A wire network of eight cells at flux 1/2 per square

· · 1 2 ·
3 4 5 5 5
6 6 7 8 ·

Equal digits mark the unit squares of one cell, and thin wires follow the cells' outlines. With f = 1/2 flux quanta per square, bound the lowest eigenvalue λ of (−i d/ds − a)², where a is the vector potential along a wire and junctions are Kirchhoff. In a superconductor, λ sets the Little–Parks shift of Tc.

Bounds are rounded outwards (lower ones down, upper ones up). Percentages come from the printed bounds.

From the picture's lower left corner, the junctions are at A(3, 3), B(1, 2), C(2, 2), D(3, 2), E(4, 2), F(0, 1), G(1, 1), H(2, 1), I(3, 1), J(4, 1), K(2, 0), L(3, 0). A ring of length P whose flux is δ from an integer costs at least (2πδ/P)². Share out each wire's kinetic energy among rings:

cells enclosed | wires | P | flux | level | share | share×level ≥
1 | AC AD CD | 4 | 1/2 | π²/16 | 1/5 | 0.123
2 | AD AE DE | 4 | 1/2 | π²/16 | 1/5 | 0.123
3 | BF BG FG | 4 | 1/2 | π²/16 | 1/5 | 0.123
4 | BC BG CH GH | 4 | 1/2 | π²/16 | 1/5 | 0.123
5 | CD CH DE EJ HI IJ | 8 | 3/2 | π²/64 | 7/10 | 0.107
7 | HI HK IL KL | 4 | 1/2 | π²/16 | 1/5 | 0.123
8 | IJ IL JL | 4 | 1/2 | π²/16 | 1/5 | 0.123
3, 6 | BF BG FK GH HK | 8 | 3/2 | π²/64 | 1/2 | 0.077
4, 6 | BC BG CH FG FK HK | 8 | 3/2 | π²/64 | 1/10 | 0.015
6, 7 | FG FK GH HI IL KL | 8 | 3/2 | π²/64 | 1/10 | 0.015
3, 4, 5, 6, 7, 8 | BC BF CD DE EJ FK JL KL | 14 | 9/2 | π²/196 | 1/10 | 0.005
1, 2, 3, 4, 5, 6, 7, 8 | AC AE BC BF EJ FK JL KL | 16 | 11/2 | π²/256 | 1/5 | 0.007

No wire's shares may exceed 1 in all, and each wire collects share×level from every ring through it. The phase θ is for later.

wire | cells beside it | ℓ | θ = 2πf∫x dy | share used | cost per probability
AC | 1 | 2 | −2π | 2/5 | 0.123 + 0.007 = 0.130
AD | 1, 2 | 1 | −3π | 2/5 | 0.123 + 0.123 = 0.246
AE | 2 | 2 | −4π | 2/5 | 0.123 + 0.007 = 0.130
BC | 4 | 1 | 0 | 3/5 | 0.123 + 0.015 + 0.005 + 0.007 = 0.150
BF | 3 | 2 | 0 | 1 | 0.123 + 0.077 + 0.005 + 0.007 = 0.212
BG | 3, 4 | 1 | −π | 1 | 0.123 + 0.123 + 0.077 + 0.015 = 0.338
CD | 1, 5 | 1 | 0 | 1 | 0.123 + 0.107 + 0.005 = 0.235
CH | 4, 5 | 1 | −2π | 1 | 0.123 + 0.107 + 0.015 = 0.245
DE | 2, 5 | 1 | 0 | 1 | 0.123 + 0.107 + 0.005 = 0.235
EJ | 5 | 3 | −5π | 1 | 0.107 + 0.005 + 0.007 = 0.119
FG | 3, 6 | 1 | 0 | 2/5 | 0.123 + 0.015 + 0.015 = 0.153
FK | 6 | 3 | 0 | 1 | 0.077 + 0.015 + 0.015 + 0.005 + 0.007 = 0.119
GH | 4, 6 | 1 | 0 | 4/5 | 0.123 + 0.077 + 0.015 = 0.215
HI | 5, 7 | 1 | 0 | 1 | 0.107 + 0.123 + 0.015 = 0.245
HK | 6, 7 | 1 | −2π | 4/5 | 0.123 + 0.077 + 0.015 = 0.215
IJ | 5, 8 | 1 | 0 | 9/10 | 0.107 + 0.123 = 0.230
IL | 7, 8 | 1 | −3π | 1/2 | 0.123 + 0.123 + 0.015 = 0.261
JL | 8 | 2 | −4π | 1/2 | 0.123 + 0.005 + 0.007 = 0.135
KL | 7 | 1 | 0 | 3/5 | 0.123 + 0.015 + 0.005 + 0.007 = 0.150

The cheapest wire bounds the whole, so λ ≥ 0.119, set by EJ and FK. From above, London's trial state has constant modulus. If its phase winds (0, 1, 0, 1, 1, 1, 1, 0) times around the cells, its loop currents 2πj obey Kirchhoff's equations, with lengths as resistances and winding − flux as the source:

4j₁ − j₂ − j₅ = −1/2
−j₁ + 4j₂ − j₅ = 1 − 1/2
4j₃ − j₄ − j₆ = −1/2
−j₃ + 4j₄ − j₅ − j₆ = 1 − 1/2
−j₁ − j₂ − j₄ + 8j₅ − j₇ − j₈ = 1 − 3/2
−j₃ − j₄ + 6j₆ − j₇ = 1 − 1
−j₅ − j₆ + 4j₇ − j₈ = 1 − 1/2
−j₅ − j₇ + 4j₈ = −1/2

Thus j ≈ (−0.12043, 0.07957, −0.10019, 0.08755, −0.06128, 0.01167, 0.08268, −0.11965), and Σj×(right side) ≈ 0.32568. Times 4π², over the total length 27, this gives λ ≤ 0.4762. The windings (0, 1, 0, 1, 1, 1, 0, 1) give the next-lowest value, 0.4811.

Solving on each wire gives an exact count. The levels below k² number Σ⌊kℓ/π⌋ plus the negative pivots of the Hermitian matrix with diagonal Σ cot kℓ and off-diagonals −Σexp(iθ)/sin kℓ.

Here every kℓ is below π, so only the pivots count.

k | pivots, A to L | count
0.5327 | 2.80, 3.95, 4.19, 3.38, 1.21, 1.79, 2.97, 4.67, 4.26, 0.571, 0.897, 0.0010 | 0
0.5328 | 2.80, 3.94, 4.19, 3.38, 1.21, 1.79, 2.97, 4.67, 4.26, 0.570, 0.894, −0.0070 | 1

The count gives 0.28376 ≤ λ ≤ 0.28388. The rings reach 42% of that upper bound, and London's exceeds it by 68%.

The three methods at this and other fields:

flux f | rings' bound, best shares | λ | London's bound | windings
1/20 | 0.0163 | 0.0281 to 0.0282 | 0.0287 | (0, 0, 0, 0, 0, 0, 0, 0)
1/10 | 0.0491 | 0.0966 to 0.0967 | 0.112 | (0, 0, 0, 0, 1, 0, 0, 0)
1/5 | 0.0682 | 0.142 to 0.143 | 0.167 | (0, 0, 0, 0, 1, 1, 0, 0)
3/10 | 0.0877 | 0.244 to 0.245 | 0.301 | (0, 0, 0, 0, 1, 1, 0, 0)
2/5 | 0.0623 | 0.286 to 0.287 | 0.478 | (0, 1, 0, 0, 1, 1, 1, 0)
1/2 | 0.126 | 0.28376 to 0.28388 | 0.477 | (0, 1, 0, 1, 1, 1, 1, 0)